# Turning a rounded numerical certificate into a proof: one C–Cl σ bond and one unpaired electron of H₃C···Cl···SiH₃ with Cl 1.82 Å from C and 4.31 Å from Si

The reacting complex H₃C···Cl···SiH₃, with Cl 1.82 Å from C and 4.31 Å from Si, in a straight line. We keep 3 electrons in 3 localized ROHF/cc-pVDZ orbitals of the doublet, and freeze the other 40. Filled in the mean field: 1 = σ(Cl–C). Half filled: 2 = sp(Si). Empty: 3 = σ*(Cl–C).

H = Σ h_pq E_pq + ½ Σ (pq|rs) (E_pq E_rs − δ_qr E_ps), where E_pq = a†_p↑ a_q↑ + a†_p↓ a_q↓. It is defined by these rounded integrals, in millihartree, with h_pq = h_qp and (pq|rs) = (qp|rs) = (rs|pq). Any others are zero.
h11 = −1455, h22 = −579, h33 = −753, h12 = −5, h13 = −22, h23 = 18
(11|11) = 609, (11|22) = 121, (11|33) = 526, (22|22) = 415, (22|33) = 121, (33|33) = 528
(13|13) = 131, (23|23) = 1
(11|12) = 10, (11|13) = 4, (11|23) = −11, (22|12) = −5, (22|13) = 18, (22|23) = 11, (33|12) = 9, (33|13) = −51, (33|23) = −12
(12|13) = −3, (13|23) = 4

Proved bounds are rounded outwards, and the gaps between them come from the printed numbers. Means, estimates and other approximate numbers below are rounded one at a time, so a list of them can miss its exact total in the last digit, and one that shows as zero may just be small.

Let E be the lowest energy of 3 electrons with total spin 1/2. A numerical solver can find a sum of squares that nearly equals H − L, but its output is inexact, so it proves nothing as it stands. The aim is to repair it while giving up as little of L as possible. We keep very few digits here, so that the cost of each step shows.

## A trial state

H is small enough to diagonalize numerically, so we use the ground state and its energy to choose a short trial state, allowing up to nine configurations and 30 determinants in all. For an upper bound, mix these configurations, where |2↑0⟩ means a†_1↑ a†_1↓ a†_2↑ acting on the vacuum, and so on:
φ1 = |2↑0⟩
φ2 = |0↑2⟩
The determinant |2↑0⟩ has the energy −2·1455 − 579 + 609 + 2·121 = −2638. By the Slater–Condon rules, the lower triangle of ⟨φi|H + 2638|φj⟩ is
φ1: 0
φ2: 131, 1322
Take ψ = 10 φ1 − φ2. Then ⟨ψ|H + 2638|ψ⟩ = −1298 and ⟨ψ|ψ⟩ = 101, so E ≤ −2638 − 1298/101 ≤ −2650.8.

## The solver's answer

Let e_pqrs = E_pq E_rs − δ_qr E_ps, n_p = E_pp and T_pq = E_pq + E_qp, with numbers in place of subscripts, as in e1123, let N count the electrons, and let S² be the square of their total spin. P_pp = a_p↓ a_p↑ and P_pq = a_q↓ a_p↑ + a_p↓ a_q↑ remove singlet pairs. R_pq = (√2 a_q↑ a_p↑, a_q↓ a_p↑ + a_q↑ a_p↓, √2 a_q↓ a_p↓) removes a triplet pair. S_pq = ½ a_p† σ a_q, with σ the Pauli matrices, is a spin vector. Products of vectors are summed over their components. We give the solver a small penalty, refined over three runs, that favours using fewer operators. Here we let the solver use only one-electron operators and the adjoints of the P and R. The solver says that H − L ≈ Σ G_XY X†Y + Z, with L = −2651, where
Z = (N − 3)(−572 + 271 n1 − 14 n2 + 269 n3 + 7 T12 + 5 T13 − 4 T23) + (S² − 0.75)
vanishes on the states in question. G should be positive semidefinite, which would make the first part a sum of squares. It has these blocks, shown by their lower triangles.

Block 1:
P22†: 171
P33†: 1, 0
P12†: −5, 0, 0
P13†: 1, 0, 0, 0

Block 2:
R12†: 0
R13†: −2, 127

Block 3:
n1: 34
E12: 3, 0
E13: −3, −6, 358
E21: 0, 0, −1, 0
n2: −68, −7, 11, 0, 136
E23: −7, −1, 4, 0, 14, 1
E31: 0, −1, 35, 0, 1, 0, 4
E32: 0, 0, 2, 0, 1, 0, 0, 0
n3: 33, 3, −8, 0, −67, −7, −1, 0, 33

Block 4:
S11: 0
S12: 0, 0
S13: −3, −4, 411
S21: 0, 0, 1, 0
S23: 0, 0, 2, 0, 0
S31: 0, 0, −40, 0, 0, 4
S32: 0, 0, −2, 0, 0, 0, 0
S33: 0, −1, 69, 0, 2, −7, 0, 49

## What is wrong with it

First, the identity isn't exact. To find the error ε = H − L − Z − Σ G X†Y, put everything in normal order, using
P_pr†P_qs = e_pqrs + e_psrq, halved for each P with two equal indices
R_pr†R_qs = e_pqrs − e_psrq
E_qp†E_rs = e_pqrs + δ_qr E_ps
S_qp†S_rs = ¾ δ_qr E_ps − ¼ e_pqrs − ½ e_psrq
The adjoints of P and R give the same two-electron terms, along with one-electron terms and constants from their commutators. An operator and its adjoint have the same mean in a real state, so we count them together. For example, here are a few coefficients in H, less those in Z and in each block that has them:
e1113: 8 − 10 + 6 − 4.5 = −0.5
e1133: 526 − 539.5 − 127 − 66 + 207.5 = 1
e1233: 18 − 14 − 6 + 1.5 = −0.5
e1331: 131 + 1 + 127 − 362 + 103.75 = 0.75
e1333: −102 − 10 + 18 + 93 = −1
Altogether,
ε = 2.75 − 1.75 E11 + 2 E12 − E13 − 0.75 E22 − 2 E23 + 0.25 E33 + 0.25 e1111 − 0.5 e1113 + 0.5 e1122 + e1133 − 0.5 e1213 + e1221 − 0.5 e1233 + e1313 + 2 e1322 + e1323 + 0.75 e1331 − e1333 + 0.75 e2222 + 0.5 e2233 + e2332 + e2333 − 0.5 e3333

Second, an optimal G has eigenvalues at zero, and rounding pushes some of them below it. The blocks' lowest eigenvalues, rounded down and checked exactly, are −0.16, −0.04, −1.23 and −0.57.

## The crudest repair

The mean of each E is at most 2 in size, and that of each e at most 4. Adding up the sizes of the coefficients gives ε ≥ 2.75 − 2·7.75 − 4·13.75 = −67.75. A block whose lowest eigenvalue is −η is at least −η Σ X†X, and each X†X is at most its largest eigenvalue:
block 1: Σ X†X ≤ 1 + 1 + 2 + 2 = 6
block 2: Σ X†X ≤ 6 + 6 = 12
block 3: Σ X†X ≤ 4 + 2 + 2 + 2 + 4 + 2 + 2 + 2 + 4 = 24
block 4: Σ X†X ≤ 0.75 + 1.5 + 1.5 + 1.5 + 1.5 + 1.5 + 1.5 + 0.75 = 10.5
So E ≥ −2651 − 67.75 − 6·0.16 − 12·0.04 − 24·1.23 − 10.5·0.57 = −2755.695.

## Using the number of pairs

That allows every term of ε to be as bad as the limits of 2 and 4 permit, all at once, although its mean in ψ is only about −1.2. A better way is to treat ε like a Hamiltonian. For a fixed number of particles it is a constant plus a sum over pairs, with its one-particle part shared among each particle's partners. So it is at least that constant, plus the number of singlet pairs times the lowest singlet eigenvalue of that two-particle matrix, and the same for triplets. Here the electrons form 1.5 singlet and 1.5 triplet pairs, and the 3 holes 1.5 and 1.5. With the eigenvalues rounded down,
by electrons, ε ≥ 2.75 − 1.5·2.1 − 1.5·2.22 = −3.73
by holes, ε ≥ 1.75 − 1.5·2.53 − 1.5·1.68 = −4.565

The same method applies to the sum of the terms −η Σ X†X, whose mean in ψ is about −12.9. By electrons, it is at least −1.44 − 1.5·6.73 − 1.5·1.81 = −14.25. By holes, it is at least −14.76 − 1.5·2.25 + 1.5·2.61 = −14.22. So E ≥ −2651 − 3.73 − 14.22 = −2668.95.

## Letting the pair blocks absorb the errors

An error only matters in the directions where G is nearly zero. Elsewhere G can absorb it for nothing. The blocks of P and R are themselves a two-particle matrix for electrons, and those of their adjoints are one for holes. So add ε, and the terms −η Σ X†X of all the other blocks, to one of these before taking its lowest eigenvalues.
With blocks 1 and 2, by holes, the sum is at least −13.01 − 1.5·4.2 + 1.5·1.23 = −17.465.
So E ≥ −2651 − 17.465 = −2668.465.

## Raising only the cheap diagonal entries

Adding η to every diagonal entry of a block costs η times the mean of Σ X†X. It may be cheaper to raise only the entries that its negative directions need, and among those to prefer an X†X with a small mean in ψ.
In block 3 the means are about 3.96, 0.01, 0.02, 0.99, 1.00, 0.01, 1.98, 0.99 and 0.04. Adding 2.2 for E12, 0.2 for E21, 2.1 for n2, 1.7 for E23, 1.3 for E32 and 0.7 for n3 makes it positive.
In block 4 the means are about 0.00, 0.01, 0.01, 0.74, 0.01, 1.49, 0.74 and 0.00. Adding 1.1 for S11, 1.5 for S12, 0.2 for S21, 0.8 for S23, 0.4 for S31 and 0.3 for S32 makes it positive.
With these in place of the terms in η, the sum by holes is at least −9.45 − 1.5·3.85 + 1.5·1.49 = −12.99. So E ≥ −2651 − 12.99 = −2663.99.

## Writing out the squares instead

Another way to make a block positive is to write it as explicit squares. Complete the square on its largest diagonal entry, round the coefficients, and repeat until only rounding errors are left. Squares are positive however they are rounded, and what is left of the block joins ε.
block 3: 358|E13 − 0.01 n1 − 0.02 E12 + 0.03 n2 + 0.01 E23 + 0.1 E31 + 0.01 E32 − 0.02 n3|² + 136|n2 − 0.5 n1 − 0.05 E12 + 0.1 E23 + 0.01 E32 − 0.49 n3|²
block 4: 411|S13 − 0.01 S11 − 0.01 S12 − 0.1 S31 + 0.17 S33|² + 37.1|S33 + 0.02 S11 − 0.01 S12 + 0.05 S23|²
With no terms in η, the sum by holes is then at least −2.3044 − 1.5·4.06 + 1.5·0.29 = −7.9594. So E ≥ −2651 − 7.9594 = −2658.9594.

## What each repair costs

| repair | loss from L, in millihartree |
| --- | --- |
| adding up the sizes | 105 |
| counting pairs | 17.9 |
| absorbing the errors | 17.5 |
| raising only the cheap entries | 13.0 |
| writing out the squares | 7.96 |

## Result

So, rounding outwards, −2659.0 ≤ E ≤ −2650.8 is proved for this Hamiltonian. The window is 8.2 millihartree wide. Diagonalizing in floating point gives E ≈ −2651.0, which isn't part of the proof.

# The same method for 3 electrons in 3 orbitals of H₃C···Cl···SiH₃ with Cl 2.19 Å from C and 2.54 Å from Si

The reacting complex H₃C···Cl···SiH₃, with Cl 2.19 Å from C and 2.54 Å from Si, in a straight line. We keep 3 electrons in 3 localized ROHF/cc-pVDZ orbitals of the doublet, and freeze the other 40. Filled in the mean field: 1 = σ(Cl–Si). Half filled: 2 = sp(C) + sp(Si). Empty: 3 = σ*(Cl–Si).

H = Σ h_pq E_pq + ½ Σ (pq|rs) (E_pq E_rs − δ_qr E_ps), where E_pq = a†_p↑ a_q↑ + a†_p↓ a_q↓. It is defined by these rounded integrals, in millihartree, with h_pq = h_qp and (pq|rs) = (qp|rs) = (rs|pq). Any others are zero.
h11 = −1230, h22 = −826, h33 = −660, h12 = 49, h13 = −111, h23 = 13
(11|11) = 445, (11|22) = 281, (11|33) = 341, (22|22) = 440, (22|33) = 251, (33|33) = 326
(12|12) = 51, (13|13) = 75, (23|23) = 70
(11|12) = 27, (11|13) = 74, (11|23) = −11, (22|12) = −76, (22|13) = 10, (22|23) = 98, (33|12) = 29, (33|13) = 14, (33|23) = −28
(12|13) = −10, (12|23) = −54, (13|23) = 19

Let E be the lowest energy of 3 electrons with total spin 1/2.

## A trial state

H is small enough to diagonalize numerically, so we use the ground state and its energy to choose a short trial state, allowing up to nine configurations and 30 determinants in all. For an upper bound, mix these configurations, where |2↑0⟩ means a†_1↑ a†_1↓ a†_2↑ acting on the vacuum, and so on:
φ1 = |2↑0⟩
φ2 = |↑↑↓⟩ − 2|↑↓↑⟩ + |↓↑↑⟩
φ3 = |0↑2⟩
φ4 = |20↑⟩
φ5 = |↑20⟩
φ6 = |↑02⟩
The determinant |2↑0⟩ has the energy −2·1230 − 826 + 445 + 2·281 − 51 = −2330. By the Slater–Condon rules, the lower triangle of ⟨φi|H + 2330|φj⟩ is
φ1: 0
φ2: 162, 2835
φ3: 75, −162, 942
φ4: 1, −315, 10, 262
φ5: 0, 330, −19, 54, 399
φ6: −19, −78, 88, 23, 70, 713
Take ψ = 100 φ1 − 8 φ2 − 9 φ3 − 10 φ4 + 7 φ5 + 3 φ6. Then ⟨ψ|H + 2330|ψ⟩ = −211192 and ⟨ψ|ψ⟩ = 10623, so E ≤ −2330 − 211192/10623 ≤ −2349.8.

## The solver's answer

Here we let the solver use only one-electron operators and the adjoints of the P and R. The solver says that H − L ≈ Σ G_XY X†Y + Z, with L = −2354.2, where
Z = (N − 3)(−649 + 173 n1 + 193 n2 + 168 n3 − 6 T12 + 16 T13 + 18 T23) + 29(S² − 0.75)
vanishes on the states in question. G should be positive semidefinite, which would make the first part a sum of squares. It has these blocks, shown by their lower triangles.

Block 1:
P11†: 133
P22†: 21, 5
P33†: 16, 3, 2
P12†: 5, −1, 0, 3
P13†: 90, 2, 10, 17, 141
P23†: −8, 0, −1, −2, −13, 1

Block 2:
n1: 10
E12: 29, 94
E13: −3, −24, 39
E21: 3, 11, −4, 1
n2: −22, −67, 10, −8, 51
E23: −31, −102, 31, −12, 72, 111
E31: −1, −5, 5, −1, 2, 6, 1
E32: −6, −21, 9, −3, 14, 23, 1, 5
n3: 13, 39, −7, 4, −29, −42, −1, −9, 17

Block 3:
S11: 6
S12: 7, 54
S13: 42, 21, 297
S21: −1, −5, −7, 1
S22: 4, −8, 34, 0, 6
S23: −6, −63, −12, 6, 11, 74
S31: −4, −2, −32, 1, −4, 1, 3
S32: 0, 11, −7, −1, −3, −14, 1, 3
S33: 1, 8, 5, −1, −1, −9, −1, 2, 1

## What is wrong with it

First, the identity isn't exact.
For example, here are a few coefficients in H, less those in Z and in each block that has them:
e1112: 54 + 12 − 10 − 64 + 9 = 1
e1133: 341 − 326.5 − 141 − 26 + 150.5 = −2
e1221: 51 + 29 − 3 − 95 + 17.75 = −0.25
e1333: 28 − 32 − 20 + 16 + 6 = −2
e2333: −56 − 36 + 2 + 102 − 10.5 = 1.5
Altogether,
ε = −1.05 + 0.75 E11 − 0.5 E13 − E22 + E23 + 1.25 E33 − 0.75 e1111 + e1112 + e1113 + e1123 − 2 e1133 + 0.5 e1212 + 0.5 e1213 − 0.25 e1221 + 0.5 e1223 + e1231 + 2 e1232 + 2.5 e1233 + e1313 − e1323 − e1331 + 1.5 e1332 − 2 e1333 − 0.25 e2222 − 0.5 e2233 + 0.25 e2332 + 1.5 e2333 − 0.5 e3333

Second, an optimal G has eigenvalues at zero, and rounding pushes some of them below it. The blocks' lowest eigenvalues, rounded down and checked exactly, are −0.81, −1.23 and −1.13.

## The crudest repair

Adding up the sizes of the coefficients gives ε ≥ −1.05 − 2·4.5 − 4·22.5 = −100.05. A block whose lowest eigenvalue is −η is at least −η Σ X†X, and each X†X is at most its largest eigenvalue:
block 1: Σ X†X ≤ 1 + 1 + 1 + 2 + 2 + 2 = 9
block 2: Σ X†X ≤ 4 + 2 + 2 + 2 + 4 + 2 + 2 + 2 + 4 = 24
block 3: Σ X†X ≤ 0.75 + 1.5 + 1.5 + 1.5 + 0.75 + 1.5 + 1.5 + 1.5 + 0.75 = 11.25
So E ≥ −2354.2 − 100.05 − 9·0.81 − 24·1.23 − 11.25·1.13 = −2503.7725.

## Using the number of pairs

That allows every term of ε to be as bad as the limits of 2 and 4 permit, all at once, although its mean in ψ is only about −2.2. A better way is to treat ε like a Hamiltonian. Here the electrons form 1.5 singlet and 1.5 triplet pairs, and the 3 holes 1.5 and 1.5. With the eigenvalues rounded down,
by electrons, ε ≥ −1.05 − 1.5·4.67 − 1.5·0.95 = −9.48
by holes, ε ≥ −10.05 − 1.5·1.23 + 1.5·1.6 = −9.495

The same method applies to the sum of the terms −η Σ X†X, whose mean in ψ is about −17.0. By electrons, it is at least −7.29 − 1.5·6.19 − 1.5·0.78 = −17.745. By holes, it is at least −14.76 − 1.5·3.7 + 1.5·1.71 = −17.745. So E ≥ −2354.2 − 9.48 − 17.745 = −2381.425.

## Letting the pair blocks absorb the errors

The blocks of P and R are themselves a two-particle matrix for electrons, and those of their adjoints are one for holes. So add ε, and the terms −η Σ X†X of all the other blocks, to one of these before taking its lowest eigenvalues.
With block 1, by holes, the sum is at least −24.81 − 1.5·1.42 + 1.5·3.32 = −21.96.
So E ≥ −2354.2 − 21.96 = −2376.16.

## Raising only the cheap diagonal entries

In block 2 the means are about 3.84, 0.07, 0.02, 1.02, 1.00, 0.07, 1.90, 1.00 and 0.08. Adding 0.3 for E12, 1.9 for E21, 0.4 for n2, 0.5 for E23, 0.9 for E31, 1.4 for E32 and 0.7 for n3 makes it positive.
In block 3 the means are about 0.03, 0.01, 0.03, 0.73, 0.74, 0.02, 1.44, 0.72 and 0.03. Adding 0.9 for S11, 0.5 for S22, 1.7 for S23, 1.2 for S31, 0.6 for S32 and 2.7 for S33 makes it positive.
With these in place of the terms in η, the sum by holes is at least −14.45 − 1.5·2.45 + 1.5·0.83 = −16.88. So E ≥ −2354.2 − 16.88 = −2371.08.

## Writing out the squares instead

block 2: 111|E23 − 0.28 n1 − 0.92 E12 + 0.28 E13 − 0.11 E21 + 0.65 n2 + 0.05 E31 + 0.21 E32 − 0.38 n3|² + 30.3|E13 + 0.19 n1 + 0.15 E12 − 0.02 E21 − 0.34 n2 + 0.11 E31 + 0.08 E32 + 0.16 n3|²
block 3: 297|S13 + 0.14 S11 + 0.07 S12 − 0.02 S21 + 0.11 S22 − 0.04 S23 − 0.11 S31 − 0.02 S32 + 0.02 S33|² + 73.5|S23 − 0.06 S11 − 0.85 S12 + 0.08 S21 + 0.17 S22 − 0.19 S32 − 0.12 S33|²
With no terms in η, the sum by holes is then at least −2.10652 − 1.5·1.72 − 1.5·0.16 = −4.92652. So E ≥ −2354.2 − 4.92652 = −2359.12652.

## What each repair costs

| repair | loss from L, in millihartree |
| --- | --- |
| adding up the sizes | 150 |
| counting pairs | 27.2 |
| absorbing the errors | 22.0 |
| raising only the cheap entries | 16.9 |
| writing out the squares | 4.93 |

## Result

So, rounding outwards, −2359.2 ≤ E ≤ −2349.8 is proved for this Hamiltonian. The window is 9.4 millihartree wide. Diagonalizing in floating point gives E ≈ −2350.2, which isn't part of the proof.

# The same method for one Si–Cl σ bond and one unpaired electron of H₃C···Cl···SiH₃ with Cl 3.96 Å from C and 2.17 Å from Si

The reacting complex H₃C···Cl···SiH₃, with Cl 3.96 Å from C and 2.17 Å from Si, in a straight line. We keep 3 electrons in 3 localized ROHF/cc-pVDZ orbitals of the doublet, and freeze the other 40. Filled in the mean field: 1 = σ(Cl–Si). Half filled: 2 = sp(C). Empty: 3 = σ*(Cl–Si).

H = Σ h_pq E_pq + ½ Σ (pq|rs) (E_pq E_rs − δ_qr E_ps), where E_pq = a†_p↑ a_q↑ + a†_p↓ a_q↓. It is defined by these rounded integrals, in millihartree, with h_pq = h_qp and (pq|rs) = (qp|rs) = (rs|pq). Any others are zero.
h11 = −1433, h22 = −666, h33 = −624, h12 = −2, h13 = −79, h23 = 7
(11|11) = 591, (11|22) = 124, (11|33) = 393, (22|22) = 582, (22|33) = 108, (33|33) = 358
(13|13) = 74
(11|12) = 7, (11|13) = 63, (11|23) = −4, (22|12) = −5, (22|13) = 16, (22|23) = 12, (33|12) = 5, (33|13) = −4, (33|23) = −4
(13|23) = 1

Let E be the lowest energy of 3 electrons with total spin 1/2.

## A trial state

H is small enough to diagonalize numerically, so we use the ground state and its energy to choose a short trial state, allowing up to nine configurations and 30 determinants in all. For an upper bound, mix these configurations, where |2↑0⟩ means a†_1↑ a†_1↓ a†_2↑ acting on the vacuum, and so on:
φ1 = |2↑0⟩
φ2 = |0↑2⟩
The determinant |2↑0⟩ has the energy −2·1433 − 666 + 591 + 2·124 = −2693. By the Slater–Condon rules, the lower triangle of ⟨φi|H + 2693|φj⟩ is
φ1: 0
φ2: 74, 1353
Take ψ = 20 φ1 − φ2. Then ⟨ψ|H + 2693|ψ⟩ = −1607 and ⟨ψ|ψ⟩ = 401, so E ≤ −2693 − 1607/401 ≤ −2697.0.

## The solver's answer

Here we let the solver use only one-electron operators and the adjoints of the P and R. The solver says that H − L ≈ Σ G_XY X†Y + Z, with L = −2697.1, where
Z = (N − 3)(−700 + 244 n1 + 85 n2 + 209 n3 + 3 T12 + 46 T13 + 2 T23)
vanishes on the states in question. G should be positive semidefinite, which would make the first part a sum of squares. It has these blocks, shown by their lower triangles.

Block 1:
P22†: 1

Block 2:
R12†: 0
R13†: −1, 100

Block 3:
n1: 51
E12: 4, 0
E13: 16, 0, 299
n2: −103, −8, −29, 205
E23: −4, 0, 2, 9, 0
E31: 1, 0, 16, −2, 0, 1
E32: 0, 0, 0, 1, 0, 0, 0
n3: 47, 4, 11, −93, −4, 1, 0, 42

Block 4:
S12: 0
S13: 2, 504
S23: 0, 3, 0
S31: 0, −27, 0, 1
S32: 0, −1, 0, 0, 0
S33: 0, 87, 3, −4, 0, 96

## What is wrong with it

First, the identity isn't exact.
For example, here are a few coefficients in H, less those in Z and in each block that has them:
e1133: 393 − 453 − 100 − 94 + 252.5 = −1.5
e1233: 10 − 6 − 8 + 3 = −1
e1331: 74 + 100 − 300 + 126.25 = 0.25
e1333: −8 − 92 − 24 + 124.5 = 0.5
e2222: 291 − 85 − 0.5 − 205 = 0.5
Altogether,
ε = −3.9 + 2.25 E11 − 2 E13 − 5 E23 + 3 E33 + 0.5 e1111 + e1122 − 1.5 e1133 − e1231 − e1233 + 1.5 e1313 + 2 e1322 + 0.5 e1323 + 0.25 e1331 − 0.5 e1332 + 0.5 e1333 + 0.5 e2222 + 0.5 e2333

Second, an optimal G has eigenvalues at zero, and rounding pushes some of them below it. The blocks' lowest eigenvalues, rounded down and checked exactly, are 1, −0.01, −1.23 and −0.53.

## The crudest repair

Adding up the sizes of the coefficients gives ε ≥ −3.9 − 2·12.25 − 4·11.25 = −73.4. A block whose lowest eigenvalue is −η is at least −η Σ X†X, and each X†X is at most its largest eigenvalue:
block 2: Σ X†X ≤ 6 + 6 = 12
block 3: Σ X†X ≤ 4 + 2 + 2 + 4 + 2 + 2 + 2 + 4 = 22
block 4: Σ X†X ≤ 1.5 + 1.5 + 1.5 + 1.5 + 1.5 + 0.75 = 8.25
So E ≥ −2697.1 − 73.4 − 12·0.01 − 22·1.23 − 8.25·0.53 = −2802.0525.

## Using the number of pairs

That allows every term of ε to be as bad as the limits of 2 and 4 permit, all at once, although its mean in ψ is only about 3.4. A better way is to treat ε like a Hamiltonian. Here the electrons form 1.5 singlet and 1.5 triplet pairs, and the 3 holes 1.5 and 1.5. With the eigenvalues rounded down,
by electrons, ε ≥ −3.9 − 1.5·0.97 + 1.5·0.34 = −4.845
by holes, ε ≥ 6.1 − 1.5·3.47 − 1.5·3.6 = −4.505

The same method applies to the sum of the terms −η Σ X†X, whose mean in ψ is about −11.0. By electrons, it is at least −0.12 − 1.5·6.92 − 1.5·2.29 = −13.935. By holes, it is at least −14.76 − 1.5·2.03 + 1.5·2.59 = −13.92. So E ≥ −2697.1 − 4.505 − 13.92 = −2715.525.

## Letting the pair blocks absorb the errors

The blocks of P and R are themselves a two-particle matrix for electrons, and those of their adjoints are one for holes. So add ε, and the terms −η Σ X†X of all the other blocks, to one of these before taking its lowest eigenvalues.
With blocks 1 and 2, by holes, the sum is at least −8.66 − 1.5·4.68 + 1.5·1 = −14.18.
So E ≥ −2697.1 − 14.18 = −2711.28.

## Raising only the cheap diagonal entries

In block 3 the means are about 3.99, 0.00, 0.00, 1.00, 0.00, 2.00, 1.00 and 0.01. Adding 1.3 for n1, 1.3 for E12, 3.2 for E23, 0.1 for E31, 0.9 for E32 and 1.5 for n3 makes it positive.
In block 4 the means are about 0.00, 0.00, 0.00, 1.50, 0.75 and 0.00. Adding 0.4 for S12, 0.6 for S23, 0.6 for S31 and 0.1 for S32 makes it positive.
With these in place of the terms in η, the sum by holes is at least −5.1 − 1.5·6.53 − 1.5·0.82 = −16.125. So E ≥ −2697.1 − 16.125 = −2713.225.

## Writing out the squares instead

block 3: 299|E13 + 0.05 n1 − 0.1 n2 + 0.01 E23 + 0.05 E31 + 0.04 n3|² + 202|n2 − 0.5 n1 − 0.04 E12 + 0.05 E23 − 0.45 n3|²
block 4: 504|S13 + 0.01 S23 − 0.05 S31 + 0.17 S33|² + 81.4|S33 + 0.03 S23|²
With no terms in η, the sum by holes is then at least 3.9604 − 1.5·9.35 − 1.5·1.18 = −11.8346. So E ≥ −2697.1 − 11.8346 = −2708.9346.

## What each repair costs

| repair | loss from L, in millihartree |
| --- | --- |
| adding up the sizes | 105 |
| counting pairs | 18.4 |
| absorbing the errors | 14.2 |
| raising only the cheap entries | 16.1 |
| writing out the squares | 11.8 |

## Result

So, rounding outwards, −2709.0 ≤ E ≤ −2697.0 is proved for this Hamiltonian. The window is 12.0 millihartree wide. Diagonalizing in floating point gives E ≈ −2697.1, which isn't part of the proof.